He with a screening length of 15, lowest ³Pᵉ state: a lower bound from the local energy, built term by term

Electrons 1 and 2 move around a fixed nucleus of charge 2. Their distances from it are a and b, and from each other u, and ∇ acts on the coordinates of both. A plasma screens each interaction over a length of 15. E is the lowest level with orbital angular momentum 1 and even parity. In atomic units
  H = −∇²/2 + V, with V = −2 exp(−a/15)/a − 2 exp(−b/15)/b + exp(−u/15)/u.
A large variational calculation gives E ≈ −0.526642 (computed). The task is to prove a lower bound without a basis set.

For x ≥ 0, 1 − 2x/(2 + x) ≤ exp(−x) ≤ 1 − 12x/(12 + 6x + x²). So for lower bounds V may be replaced by the smaller, rational
  V = −2/a − 2/b + 1/u + 360/(2700 + 90a + a²) + 360/(2700 + 90b + b²) − 2/(30 + u).
The configurations are |a − b| ≤ u ≤ a + b. The cosines of the triangle's angles at 1, 2 and the nucleus are c₁ = (a² + u² − b²)/(2au), c₂ = (b² + u² − a²)/(2bu) and c = (a² + b² − u²)/(2ab). The Cartesian coordinates x₁, y₁, x₂, y₂ are measured from the nucleus. The lowest state with angular momentum 0 about the z axis is unique and has no nodes beyond those that its symmetry forces, so it is χ times a function of a, b and u that is symmetric in a and b, where χ = x₁y₂ − y₁x₂. As ∇²χ = 0, ∇²(χf) = χΔf, where Δf = ∇²f + 2∇χ·∇f/χ. Then
  |∇a|² = 1, |∇b|² = 1, |∇u|² = 2, ∇a·∇b = 0, ∇a·∇u = c₁, ∇b·∇u = c₂, Δa = 4/a, Δb = 4/b, Δu = 8/u.

The local energy of φ = χ exp(−S) is
  W = Hφ/φ = V + ΔS/2 − |∇S|²/2.
For any state ψ of this form, integration by parts gives ⟨ψ|H − W|ψ⟩ = ∫|∇ψ − ψ∇φ/φ|²/2 ≥ 0, so E ≥ inf W (Barta's inequality). Here S must be finite inside the region. It may have cusps, but no kink across a surface, which would add a delta function to W. W is concave in the coefficients of S, so optimizing them is a convex problem with one constraint for each configuration, and only a few constraints are active. Adding a multiple of f to S changes W at the rate Δf/2 − ∇S·∇f. It can raise the best bound by at most its coefficient times the sum of these rates, weighted by the active constraints' Lagrange multipliers. Limits are for ε → 0⁺. Where W diverges, the constraint is that its leading coefficient is not negative, and the rates are those of that coefficient. The rates use the printed coefficients. Multipliers and optimized values are only computed. The multipliers add up to 1, apart from those where W diverges, and negligible ones are left out. “Proved” means that W ≥ the bound, with its denominators cleared, was verified rigorously for all configurations by Bernstein subdivision. Proved bounds are rounded down, and the gaps and their percentages come from the bounds and E as printed.

Start with S = α(a + b) + βu, for which
  W = 2(α − 1)/a + 2(α − 1)/b + (4β + 1)/u − α² − β² − αβc₁ − αβc₂ + 360/(2700 + 90a + a²) + 360/(2700 + 90b + b²) − 2/(30 + u).
With β = 0.003 and α = 1, E ≥ −1.01 is proved, which leaves a gap of 0.48 to the computed E.
At the optimum, the active constraints are:
  (1) a = 7030, b = 7030, u = 60 (0° apart as seen from the nucleus): multiplier 0.98
  (2) a = 2500, b = 2500, u = 5000 (in line on opposite sides of the nucleus): multiplier 0.02
  (3) a = 5 + ε, b = ε, u = 5 (electron 2 at the nucleus, in line on the same side of the nucleus): εW → 2α − 2, multiplier 1
Constraint (1) lies on a = b, where
  W = −β²(4b² − u²)/(4b²) + 4(α − 1)/b + (4β + 1)/u + 720/(2700 + 90b + b²) − 2/(30 + u) − (α + 0.5βu/b)².

Each new term comes from a scan of simple ones, with constants sized from the variational wave function. Every candidate in turn is added, with all the coefficients roughly optimized, and one is picked by how much of the gap it closes, with a penalty for a long Δf. The other candidates shown are sampled afterwards, favouring those that gain, but leaving out any that beat it or nearly tie. Pairs of the candidates shown are tried too, though some may be skipped. A pair is kept only if it looks clearly better than those tried that include the term picked and have no tiny coefficient. The search also tries dropping a term that it added earlier, or changing any constant in it. These tries are reported only when they are adopted.

Round 1. About 110 candidates are tried for a term γf, including these:
  f = ab/(a + b), Δf = 4a/(b(a + b)) + 4b/(a(a + b)) − 6a/(a + b)² − 6b/(a + b)² + 4ab/(a + b)³.
  f = a²/(30 + a + b + u) + b²/(30 + a + b + u).
  f = ab/(a + b + u), Δf = (a³ − 3a²b + 3a²u − 3ab² + b³ + 3b²u)/(abu(a + b + u)).
  f = ln(100 + a² + u²) + ln(100 + b² + u²), Δf = 30/(100 + a² + u²) − 4a²/(100 + a² + u²)² − 8u²/(100 + a² + u²)² − 8auc₁/(100 + a² + u²)² + 30/(100 + b² + u²) − 4b²/(100 + b² + u²)² − 8u²/(100 + b² + u²)² − 8buc₂/(100 + b² + u²)².
  f = au/(3 + a + b + u) + bu/(3 + a + b + u).
  f = ln(3 + a + b + u), Δf = 4/(a(3 + a + b + u)) + 4/(b(3 + a + b + u)) + 8/(u(3 + a + b + u)) − 2(2 + c₁ + c₂)/(3 + a + b + u)².
With all the coefficients optimized again:
  f | rates at (1), (2), (3) | weighted sum | best γ | bound
  ab/(a + b) | −0.50, −0.50, 2 | 1.5 | 0.16 | −0.86
  a²/(30 + a + b + u) + b²/(30 + a + b + u) | −1.0, −0.50, −0.031 | −1.0 | −0.74 | −0.80
  ab/(a + b + u) | −0.51, −0.25, 1 | 0.50 | 0.34 | −0.85
  ln(100 + a² + u²) + ln(100 + b² + u²) | −0.00057, −0.0016, 0 | −0.00059 | no gain (meaning under about 1% of what is left to gain)
  au/(3 + a + b + u) + bu/(3 + a + b + u) | 0.052, −1.0, 0.47 | 0.50 | no gain
  ln(3 + a + b + u) | −0.00014, −0.00040, 0.15 | 0.15 | no gain
Keep a²/(30 + a + b + u) + b²/(30 + a + b + u), so that S = α(a + b) + βu + γ(a²/(30 + a + b + u) + b²/(30 + a + b + u)).
With γ = −0.7, β = −0.18 and α = 1, E ≥ −0.81 is proved, which leaves a gap of 0.28.
At the optimum, the active constraints are:
  (1) a = 1/ε² + 1/ε, b = 1/ε, u = 1/ε² (both far away, in line on the same side of the nucleus): W → −α² − αγ/2 − β² − βγ/2 − γ²/8, multiplier 0.59
  (2) a = 1/ε² + 0.5/ε, b = 0.5/ε, u = 1/ε² + 1/ε (both far away, in line on opposite sides of the nucleus): W → −α² − 2αβ − β² − γ²/4, multiplier 0.35
  (3) a = 2.47, b = 0.27, u = 2.2 (in line on the same side of the nucleus): multiplier 0.06
  (4) a = ε + ε², b = ε², u = ε (both at the nucleus, in line on the same side of the nucleus): ε²W → 2α − 2, multiplier 0.6

Round 2. About 110 candidates are tried for a term δf, including these:
  f = (a − u)/(10 + a + u) + (b − u)/(10 + b + u).
  f = ln(30 + a² + u²) + ln(30 + b² + u²), Δf = 30/(30 + a² + u²) − 4a²/(30 + a² + u²)² − 8u²/(30 + a² + u²)² − 8auc₁/(30 + a² + u²)² + 30/(30 + b² + u²) − 4b²/(30 + b² + u²)² − 8u²/(30 + b² + u²)² − 8buc₂/(30 + b² + u²)².
  f = b²/(3 + a + u)² + a²/(3 + b + u)².
  f = u²/(10 + a + b + u), Δf = 20/(10 + a + b + u) − 4u²/(a(10 + a + b + u)²) − 4u²/(b(10 + a + b + u)²) − 4u(4 + c₁ + c₂)/(10 + a + b + u)² + 4u²(2 + c₁ + c₂)/(10 + a + b + u)³.
  f = ln(30 + a + b + u), Δf = 4/(a(30 + a + b + u)) + 4/(b(30 + a + b + u)) + 8/(u(30 + a + b + u)) − 2(2 + c₁ + c₂)/(30 + a + b + u)².
  f = ln(100 + a² + u²) + ln(100 + b² + u²).
With all the coefficients optimized again:
  f | rates at (1), (2), (3), (4) | weighted sum | best δ | bound
  (a − u)/(10 + a + u) + (b − u)/(10 + b + u) | 0, 0, 0.28, 0.2 | 0.14 | 0.76 | −0.749
  ln(30 + a² + u²) + ln(30 + b² + u²) | 0, 0, 0.75, 0 | 0.045 | no gain
  b²/(3 + a + u)² + a²/(3 + b + u)² | 0, 0, −0.55, 0 | −0.033 | no gain
  u²/(10 + a + b + u) | 0.95, −0.82, 0.58, 0 | 0.31 | 0.18 | −0.771
  ln(30 + a + b + u) | 0, 0, 0.24, 0.067 | 0.055 | 7.2 | −0.593
  ln(100 + a² + u²) + ln(100 + b² + u²) | 0, 0, 0.27, 0 | 0.016 | no gain
Keep ln(30 + a + b + u), so that S = α(a + b) + βu + γ(a²/(30 + a + b + u) + b²/(30 + a + b + u)) + δ ln(30 + a + b + u).
With δ = 7, γ = −0.9, β = −0.227 and α = 0.85, E ≥ −0.595 is proved, which leaves a gap of 0.068.
At the optimum, the active constraints are:
  (1) a = 2.3, b = 2.3, u = 4.6 (in line on opposite sides of the nucleus): multiplier 0.49
  (2) a = 7.24, b = 1.04, u = 6.2 (in line on the same side of the nucleus): multiplier 0.37
  (3) a = 1/ε² + 1/ε, b = 1/ε, u = 1/ε² (both far away, in line on the same side of the nucleus): W → −α² − αγ/2 − β² − βγ/2 − γ²/8, multiplier 0.1
  (4) a = 1/ε² + 0.5/ε, b = 0.5/ε, u = 1/ε² + 1/ε (both far away, in line on opposite sides of the nucleus): W → −α² − 2αβ − β² − γ²/4, multiplier 0.04
Constraint (1) lies on a = 0.5u, b = 0.5u, where
  W = (8α + 4β − 7)/u + 720/(2700 + 45u + 0.25u²) + 12δ/(u(30 + 2u)) + 10γ/(30 + 2u) − 4δ/(30 + 2u)² − 10γu/(30 + 2u)² + 4γu²/(30 + 2u)³ − 2/(30 + u) − (α + β + 2δ/(30 + 2u) + γu/(30 + 2u) − γu²/(30 + 2u)²)².

Round 3. About 100 candidates are tried for a term ηf, including these:
  f = ln(10 + a² + u²) + ln(10 + b² + u²), Δf = 30/(10 + a² + u²) − 4a²/(10 + a² + u²)² − 8u²/(10 + a² + u²)² − 8auc₁/(10 + a² + u²)² + 30/(10 + b² + u²) − 4b²/(10 + b² + u²)² − 8u²/(10 + b² + u²)² − 8buc₂/(10 + b² + u²)².
  f = (a − b)²/(20 + a + b), Δf = 8(a − b)/(a(20 + a + b)) − 8(a − b)/(b(20 + a + b)) + 4/(20 + a + b) − 4(a − b)²/(a(20 + a + b)²) − 4(a − b)²/(b(20 + a + b)²) + 4(a − b)²/(20 + a + b)³.
  f = ln(20 + a + b), Δf = 4/(a(20 + a + b)) + 4/(b(20 + a + b)) − 2/(20 + a + b)².
  f = 1/(10 + a + u) + 1/(10 + b + u), Δf = −4/(a(10 + a + u)²) − 8/(u(10 + a + u)²) + 2(3 + 2c₁)/(10 + a + u)³ − 4/(b(10 + b + u)²) − 8/(u(10 + b + u)²) + 2(3 + 2c₂)/(10 + b + u)³.
  f = ln(3 + a + u) + ln(3 + b + u), Δf = 4/(a(3 + a + u)) + 8/(u(3 + a + u)) − (3 + 2c₁)/(3 + a + u)² + 4/(b(3 + b + u)) + 8/(u(3 + b + u)) − (3 + 2c₂)/(3 + b + u)².
  f = ab/(a + b).
  f = b²/(10 + a + u) + a²/(10 + b + u).
With all the coefficients optimized again:
  f | rates at (1), (2), (3), (4) | weighted sum | best η | bound
  ln(10 + a² + u²) + ln(10 + b² + u²) | −0.50, 0.34, 0, 0 | −0.12 | −0.45 | −0.570
  (a − b)²/(20 + a + b) | 0.081, −0.52, 3.1, 3.0 | 0.28 | 0.079 | −0.589
  ln(20 + a + b) | −0.0031, 0.015, 0, 0 | 0.0040 | 5.0 | −0.589
  1/(10 + a + u) + 1/(10 + b + u) | 0.0085, −0.0068, 0, 0 | 0.0016 | 17 | −0.583
  ln(3 + a + u) + ln(3 + b + u) | −0.24, 0.20, 0, 0 | −0.044 | −0.62 | −0.584
  ab/(a + b) | −0.117, 0.578, −1.08, −1.07 | 0.0057 | no gain
  b²/(10 + a + u) + a²/(10 + b + u) | 0.12, −0.54, −0.17, 2.0 | −0.078 | −0.48 | −0.572
Keep ln(10 + a² + u²) + ln(10 + b² + u²), so that S = α(a + b) + βu + γ(a²/(30 + a + b + u) + b²/(30 + a + b + u)) + δ ln(30 + a + b + u) + η(ln(10 + a² + u²) + ln(10 + b² + u²)).
With η = −0.45, δ = 12.7, γ = −0.92, β = −0.173 and α = 0.772, E ≥ −0.572 is proved, which leaves a gap of 0.045.
At the optimum, the active constraints are:
  (1) a = 5.6, b = 1.3, u = 4.3 (in line on the same side of the nucleus): multiplier 0.39
  (2) a = 2.85, b = 2.75, u = 5.6 (in line on opposite sides of the nucleus): multiplier 0.33
  (3) a = 2.3, b = 2.2, u = 3.7 (111° apart as seen from the nucleus): multiplier 0.2
  (4) a = 1/ε² + 0.5/ε, b = 0.5/ε, u = 1/ε² + 1/ε (both far away, in line on opposite sides of the nucleus): W → −α² − 2αβ − β² − γ²/4, multiplier 0.08
  (5) a = 200 + ε, b = ε, u = 200 (electron 2 at the nucleus, in line on the same side of the nucleus): εW → 2α − 800γ/1849 + δ/215 − 2, multiplier 0.067

Round 4. About 100 candidates are tried for a term ζf, including these:
  f = ab/(a + b).
  f = u²/(30 + a + b + u), Δf = 20/(30 + a + b + u) − 4u²/(a(30 + a + b + u)²) − 4u²/(b(30 + a + b + u)²) − 4u(4 + c₁ + c₂)/(30 + a + b + u)² + 4u²(2 + c₁ + c₂)/(30 + a + b + u)³.
  f = ln(30 + a²) + ln(30 + b²), Δf = 10/(30 + a²) − 4a²/(30 + a²)² + 10/(30 + b²) − 4b²/(30 + b²)².
  f = (a − b)²/(5 + u)², Δf = 8(a − b)/(a(5 + u)²) − 8(a − b)/(b(5 + u)²) + 4/(5 + u)² − 16(a − b)²/(u(5 + u)³) + 8(a − b)(c₂ − c₁)/(5 + u)³ + 12(a − b)²/(5 + u)⁴.
  f = u²/(5 + a + b)², Δf = 20/(5 + a + b)² − 8u²/(a(5 + a + b)³) − 8u²/(b(5 + a + b)³) − 8u(c₁ + c₂)/(5 + a + b)³ + 12u²/(5 + a + b)⁴.
  f = au/(10 + a + u) + bu/(10 + b + u).
With all the coefficients optimized again:
  f | rates at (1), (2), (3), (4), (5) | weighted sum | best ζ | bound
  ab/(a + b) | 0.214, −0.158, −0.105, −1.06, 2 | 0.060 | 0.099 | −0.567
  u²/(30 + a + b + u) | 0.28, −0.22, −0.023, −0.60, −0.43 | −0.045 | −0.070 | −0.568
  ln(30 + a²) + ln(30 + b²) | 0.0017, −0.0096, 0.043, 0, 0 | 0.0061 | no gain
  (a − b)²/(5 + u)² | −0.15, 0.018, 0.026, 0, −0.019 | −0.049 | −0.51 | −0.558
  u²/(5 + a + b)² | 0.0925, −0.0890, −0.0231, 0, −0.0186 | 0.00084 | no gain
  au/(10 + a + u) + bu/(10 + b + u) | 0.35, −0.26, −0.045, −1.4, 1.9 | 0.057 | 0.087 | −0.568
Keep (a − b)²/(5 + u)², so that S = α(a + b) + βu + γ(a²/(30 + a + b + u) + b²/(30 + a + b + u)) + δ ln(30 + a + b + u) + η(ln(10 + a² + u²) + ln(10 + b² + u²)) + ζ(a − b)²/(5 + u)².
With ζ = −0.5, η = −0.2, δ = 7, γ = −0.67, β = −0.17 and α = 0.835, E ≥ −0.56 is proved, which leaves a gap of 0.033.
At the optimum, the active constraints are:
  (1) a = 2.15, b = 2.15, u = 3.46 (107° apart as seen from the nucleus): multiplier 0.53
  (2) a = 5.33, b = 1.64, u = 4.87 (65° apart as seen from the nucleus): multiplier 0.35
  (3) a = 1/ε² + 1/ε, b = 1/ε, u = 1/ε² (both far away, in line on the same side of the nucleus): W → −α² − αγ/2 − β² − βγ/2 − γ²/8, multiplier 0.07
  (4) a = 1/ε² + 0.5/ε, b = 0.5/ε, u = 1/ε² + 1/ε (both far away, in line on opposite sides of the nucleus): W → −α² − 2αβ − β² − γ²/4, multiplier 0.05
  (5) a = 200 + ε, b = ε, u = 200 (electron 2 at the nucleus, in line on the same side of the nucleus): εW → 2α − 800γ/1849 + δ/215 − 32ζ/1681 − 2, multiplier 0.061

Round 5. Try other constants in the term ln(10 + a² + u²) + ln(10 + b² + u²), written as ln(k + a² + u²) + ln(k + b² + u²):
  k = 2: −0.548
  k = 5: −0.551
  k = 30: −0.572
  k = 50: −0.576
Keep k = 2, so that S = α(a + b) + βu + γ(a²/(30 + a + b + u) + b²/(30 + a + b + u)) + δ ln(30 + a + b + u) + η(ln(2 + a² + u²) + ln(2 + b² + u²)) + ζ(a − b)²/(5 + u)².
With ζ = −0.7, η = −0.14, δ = 7, γ = −0.71, β = −0.18 and α = 0.824, E ≥ −0.549 is proved, which leaves a gap of 0.022.
At the optimum, the active constraints are:
  (1) a = 4.35, b = 1.76, u = 4.79 (93° apart as seen from the nucleus): multiplier 0.88
  (2) a = 1/ε² + 1/ε, b = 1/ε, u = 1/ε² (both far away, in line on the same side of the nucleus): W → −α² − αγ/2 − β² − βγ/2 − γ²/8, multiplier 0.06
  (3) a = 1, b = 1, u = 1.4 (89° apart as seen from the nucleus): multiplier 0.06
  (4) a = 200 + ε, b = ε, u = 200 (electron 2 at the nucleus, in line on the same side of the nucleus): εW → 2α − 800γ/1849 + δ/215 − 32ζ/1681 − 2, multiplier 0.0058

Round 6. About 100 candidates are tried for a term κf, including these:
  f = ln(30 + a²) + ln(30 + b²).
  f = b²/(3 + a + u)² + a²/(3 + b + u)².
  f = au/(3 + a + u) + bu/(3 + b + u).
  f = b/(3 + a + u) + a/(3 + b + u).
  f = 1/(20 + a + u) + 1/(20 + b + u), Δf = −4/(a(20 + a + u)²) − 8/(u(20 + a + u)²) + 2(3 + 2c₁)/(20 + a + u)³ − 4/(b(20 + b + u)²) − 8/(u(20 + b + u)²) + 2(3 + 2c₂)/(20 + b + u)³.
With all the coefficients optimized again:
  f | rates at (1), (2), (3), (4) | weighted sum | best κ | bound
  ln(30 + a²) + ln(30 + b²) | 0.0035, 0, 0.21, 0 | 0.016 | 0.32 | −0.5456
  b²/(3 + a + u)² + a²/(3 + b + u)² | 0.0055, 0, 0.15, −0.019 | 0.014 | 0.22 | −0.5466
  au/(3 + a + u) + bu/(3 + b + u) | −0.093, −0.90, 0.97, 2.0 | −0.066 | −0.023 | −0.5474
  b/(3 + a + u) + a/(3 + b + u) | 0.0034, 0, 0.23, −0.0047 | 0.017 | 0.091 | −0.5476
  1/(20 + a + u) + 1/(20 + b + u) | 0.00087, 0, −0.011, −0.000041 | 0.00011 | 110 | −0.5419
Keep 1/(20 + a + u) + 1/(20 + b + u), so that S = α(a + b) + βu + γ(a²/(30 + a + b + u) + b²/(30 + a + b + u)) + δ ln(30 + a + b + u) + η(ln(2 + a² + u²) + ln(2 + b² + u²)) + ζ(a − b)²/(5 + u)² + κ(1/(20 + a + u) + 1/(20 + b + u)).
With κ = 110, ζ = −0.9, η = 0.024, δ = 14.8, γ = −0.87, β = −0.191 and α = 0.783, E ≥ −0.5425 is proved, which leaves a gap of 0.016.
At the optimum, the active constraints are:
  (1) a = 3.91, b = 1.81, u = 3.93 (77° apart as seen from the nucleus): multiplier 0.83
  (2) a = 7.7, b = 1.9, u = 9.6 (in line on opposite sides of the nucleus): multiplier 0.09
  (3) a = 1/ε² + 0.5/ε, b = 0.5/ε, u = 1/ε² + 1/ε (both far away, in line on opposite sides of the nucleus): W → −α² − 2αβ − β² − γ²/4, multiplier 0.08
  (4) a = 1/ε + ε, b = ε, u = 1/ε (electron 2 at the nucleus, electron 1 far away, in line on the same side of the nucleus): εW → 2α − γ/2 − 2, multiplier 0.076
  (5) a = ε + ε², b = ε², u = ε (both at the nucleus, in line on the same side of the nucleus): ε²W → 2α + δ/15 − κ/200 − 2, multiplier 0.01

Round 7. The term ln(2 + a² + u²) + ln(2 + b² + u²) now adds little, as the others alone can reach −0.5421.
Drop it, so that S = α(a + b) + βu + γ(a²/(30 + a + b + u) + b²/(30 + a + b + u)) + δ ln(30 + a + b + u) + ζ(a − b)²/(5 + u)² + κ(1/(20 + a + u) + 1/(20 + b + u)).
With κ = 98, ζ = −0.9, δ = 14, γ = −0.86, β = −0.187 and α = 0.785, E ≥ −0.5426 is proved, which leaves a gap of 0.016.
At the optimum, the active constraints are:
  (1) a = 3.81, b = 1.79, u = 3.79 (76° apart as seen from the nucleus): multiplier 0.75
  (2) a = 5.6, b = 2, u = 6.7 (115° apart as seen from the nucleus): multiplier 0.14
  (3) a = 1/ε² + 0.5/ε, b = 0.5/ε, u = 1/ε² + 1/ε (both far away, in line on opposite sides of the nucleus): W → −α² − 2αβ − β² − γ²/4, multiplier 0.11
  (4) a = 1/ε + ε, b = ε, u = 1/ε (electron 2 at the nucleus, electron 1 far away, in line on the same side of the nucleus): εW → 2α − γ/2 − 2, multiplier 0.1

Round 8. About 90 candidates are tried for a term ηf, including these:
  f = u²/(2 + a + b)², Δf = 20/(2 + a + b)² − 8u²/(a(2 + a + b)³) − 8u²/(b(2 + a + b)³) − 8u(c₁ + c₂)/(2 + a + b)³ + 12u²/(2 + a + b)⁴.
  f = (a − b)²/(20 + u)², Δf = 8(a − b)/(a(20 + u)²) − 8(a − b)/(b(20 + u)²) + 4/(20 + u)² − 16(a − b)²/(u(20 + u)³) + 8(a − b)(c₂ − c₁)/(20 + u)³ + 12(a − b)²/(20 + u)⁴.
  f = u/(2 + a + b), Δf = 8/(u(2 + a + b)) − 2(c₁ + c₂)/(2 + a + b)² − 4u/(a(2 + a + b)²) − 4u/(b(2 + a + b)²) + 4u/(2 + a + b)³.
  f = b²/(a + u) + a²/(b + u), Δf = 10/(a + u) − 4b²/(a(a + u)²) − 8b²/(u(a + u)²) − 4bc₂/(a + u)² + 2b²(3 + 2c₁)/(a + u)³ + 10/(b + u) − 4a²/(b(b + u)²) − 8a²/(u(b + u)²) − 4ac₁/(b + u)² + 2a²(3 + 2c₂)/(b + u)³.
One more from the sample is left out, because its weighted sum of rates is unreliable.
With all the coefficients optimized again:
  f | rates at (1), (2), (3), (4) | weighted sum | best η | bound
  u²/(2 + a + b)² | 0.063, −0.063, 0, 0 | 0.038 | 0.12 | −0.5396
  (a − b)²/(20 + u)² | 0.00038, −0.00059, 0, 0 | 0.00020 | no gain
  u/(2 + a + b) | 0.039, −0.050, 0, 0 | 0.022 | 0.30 | −0.5379
  b²/(a + u) + a²/(b + u) | −0.0190, 0.0962, 1.89, −2 | 0.0071 | no gain
Keep u/(2 + a + b), so that S = α(a + b) + βu + γ(a²/(30 + a + b + u) + b²/(30 + a + b + u)) + δ ln(30 + a + b + u) + ζ(a − b)²/(5 + u)² + κ(1/(20 + a + u) + 1/(20 + b + u)) + ηu/(2 + a + b).
With η = 0.3, κ = 110, ζ = −0.93, δ = 14.2, γ = −0.8, β = −0.2 and α = 0.808, E ≥ −0.5383 is proved, which leaves a gap of 0.012.

So far, S = 0.808(a + b) − 0.2u − 0.8(a²/(30 + a + b + u) + b²/(30 + a + b + u)) + 14.2 ln(30 + a + b + u) − 0.93(a − b)²/(5 + u)² + 110(1/(20 + a + u) + 1/(20 + b + u)) + 0.3u/(2 + a + b)
gives E ≥ −0.5383. The gap is 2.4% of the first one. Optimized, all the terms give −0.5379, and leaving out one that was added earlier would give:
  without a²/(30 + a + b + u) + b²/(30 + a + b + u): −1.01
  without ln(30 + a + b + u): −0.571
  without (a − b)²/(5 + u)²: −0.584
  without 1/(20 + a + u) + 1/(20 + b + u): −0.557

The search went further. Those steps are left out, as each gained little or was not proved, but they did lead to a better bound. The best one proved is E ≥ −0.5368, which leaves a gap of 0.010, and comes from
  S = 0.7988(a + b) − 0.2227u − 0.805(a²/(30 + a + b + u) + b²/(30 + a + b + u)) + 15.4 ln(30 + a + b + u) − (a − b)²/(5 + u)² + 118(1/(20 + a + u) + 1/(20 + b + u)) + 0.4u/(2 + a + b) + 2(a − b)²/(5 + a + b)³.